Keeping one direction of a positive remainder for a Hulthén potential with exponential terms

(a) A particle in three dimensions has H = −∇² + V with V = −6/(e^r − 1) + 4e^(−2r) (ħ²/2m = 1). E₀ is its lowest energy. Compare V with a solvable potential, then improve that bound by the Cauchy–Schwarz inequality.
(b) As in (a), with V = −10/(e^r − 1) + 4e^(−2r).

Bounds are rounded outwards (lower ones down, upper ones up). Percentages come from the rounded numbers as printed.

(a) The ground state has no node, so work among s states. On u = rψ, with u(0) = 0, H acts as −u″ + Vu. Put z = 1 − e^(−r) ∈ (0, 1), so that z′ = 1 − z and V = −6/z + 10 − 8z + 4z².

With the Hulthén potential V₀ = −6/z, H₀ has levels eₙ = −(6 + (n + 1)²)²/(2n + 2)² while (n + 1)² < 6, and a continuum from −6. It has φ = z e^(−5r/2) at energy e₀ = −49/4 and a gap Δ = 6 above it. The remainder P = V − V₀ − 6 is nonnegative,
  V − V₀ − 6 = 4 − 8z + 4z² = 4(1 − z)² ≥ 0
and dropping it gives E₀ ≥ −49/4 + 6 = −25/4.

Keep instead P ≥ |Pφ⟩⟨Pφ|/⟨P⟩ and H₀ ≥ e₀ + Δ(1 − |φ⟩⟨φ|). Their sum exceeds e₀ by at least the lower eigenvalue δ of a 2 × 2 matrix on the span of φ and Pφ, with trace Δ + ⟨P²⟩/⟨P⟩ and determinant Δ⟨P⟩. Averaging over the normalized φ², ⟨zⁿ⁺¹⟩/⟨zⁿ⟩ = (n + 3)/(n + 8), so ⟨z⟩ = 3/8, ⟨z²⟩ = 1/6, ⟨z³⟩ = 1/12 and ⟨z⁴⟩ = 1/22. Then
  ⟨P⟩ = ⟨4 − 8z + 4z²⟩ = 4 − 3 + 2/3 = 5/3
  ⟨P²⟩ = ⟨16 − 64z + 96z² − 64z³ + 16z⁴⟩ = 16 − 24 + 16 − 16/3 + 8/11 = 112/33
  trace = 6 + (112/33)/(5/3) = 442/55 and determinant = 10
so E₀ ≥ −25/4 + δ = −25/4 + 221/55 − √((221/55)² − 10) > −4.711. From above, φ itself gives E₀ ≤ −25/4 + 5/3 = −55/12 < −4.583.

Take u = (1 − z/2)φ with φ = z e^(−2r), so that u′/φ = 1/z − 4 + 2z. Averaging over the normalized φ², ⟨zⁿ⁺¹⟩/⟨zⁿ⟩ = (n + 3)/(n + 7), so ⟨1/z²⟩ = 15, ⟨1/z⟩ = 3, ⟨z⟩ = 3/7, ⟨z²⟩ = 3/14, ⟨z³⟩ = 5/42 and ⟨z⁴⟩ = 1/14. Then
  norm = ⟨1 − z + z²/4⟩ = 1 − 3/7 + 3/56 = 5/8
  kinetic = ⟨1/z² − 8/z + 20 − 16z + 4z²⟩ = 15 − 24 + 20 − 48/7 + 6/7 = 5
  potential = ⟨−6/z + 16 − 39z/2 + 29z²/2 − 6z³ + z⁴⟩ = −18 + 16 − 117/14 + 87/28 − 5/7 + 1/14 = −221/28
and E₀ ≤ (5 − 221/28)/(5/8) = −162/35 < −4.628.

So −4.711 ≤ E₀ ≤ −4.628, a gap of 1.8% of the binding energy. Numerically (uncertified) E₀ ≈ −4.6401. On the same scale the lower bounds −6.250 and −4.711 miss it by 35% and 1.5%, and the upper bounds −4.583 and −4.628 by 1.2% and 0.26%. The projection recovers 96% of what dropping P lost.

(b) Put z = 1 − e^(−r) ∈ (0, 1), so that z′ = 1 − z and V = −10/z + 14 − 8z + 4z².

With the Hulthén potential V₀ = −10/z, H₀ has levels eₙ = −(10 + (n + 1)²)²/(2n + 2)² while (n + 1)² < 10, and a continuum from −10. It has φ = z e^(−9r/2) at energy e₀ = −121/4 and a gap Δ = 18 above it. The remainder P = V − V₀ − 10 is nonnegative,
  V − V₀ − 10 = 4 − 8z + 4z² = 4(1 − z)² ≥ 0
and dropping it gives E₀ ≥ −121/4 + 10 = −81/4.

Averaging over the normalized φ², ⟨zⁿ⁺¹⟩/⟨zⁿ⟩ = (n + 3)/(n + 12), so ⟨z⟩ = 1/4, ⟨z²⟩ = 1/13, ⟨z³⟩ = 5/182 and ⟨z⁴⟩ = 1/91. Then
  ⟨P⟩ = ⟨4 − 8z + 4z²⟩ = 4 − 2 + 4/13 = 30/13
  ⟨P²⟩ = ⟨16 − 64z + 96z² − 64z³ + 16z⁴⟩ = 16 − 16 + 96/13 − 160/91 + 16/91 = 528/91
  trace = 18 + (528/91)/(30/13) = 718/35 and determinant = 540/13
so E₀ ≥ −81/4 + δ = −81/4 + 359/35 − √((359/35)² − 540/13) > −17.9723. From above, φ itself gives E₀ ≤ −81/4 + 30/13 = −933/52 < −17.9423.

Take u = (1 − z/2)φ with φ = z e^(−4r), so that u′/φ = 1/z − 6 + 3z. Averaging over the normalized φ², ⟨zⁿ⁺¹⟩/⟨zⁿ⟩ = (n + 3)/(n + 11), so ⟨1/z²⟩ = 45, ⟨1/z⟩ = 5, ⟨z⟩ = 3/11, ⟨z²⟩ = 1/11, ⟨z³⟩ = 5/143 and ⟨z⁴⟩ = 15/1001. Then
  norm = ⟨1 − z + z²/4⟩ = 1 − 3/11 + 1/44 = 3/4
  kinetic = ⟨1/z² − 12/z + 42 − 36z + 9z²⟩ = 45 − 60 + 42 − 108/11 + 9/11 = 18
  potential = ⟨−10/z + 24 − 49z/2 + 31z²/2 − 6z³ + z⁴⟩ = −50 + 24 − 147/22 + 31/22 − 30/143 + 15/1001 = −2423/77
and E₀ ≤ (18 − 2423/77)/(3/4) = −4148/231 < −17.9567.

So −17.9723 ≤ E₀ ≤ −17.9567, a gap of 0.087% of the binding energy. Numerically (uncertified) E₀ ≈ −17.95890. On the same scale the lower bounds −20.2500 and −17.9723 miss it by 13% and 0.075%, and the upper bounds −17.9423 and −17.9567 by 0.092% and 0.012%. The projection recovers 99.4% of what dropping P lost.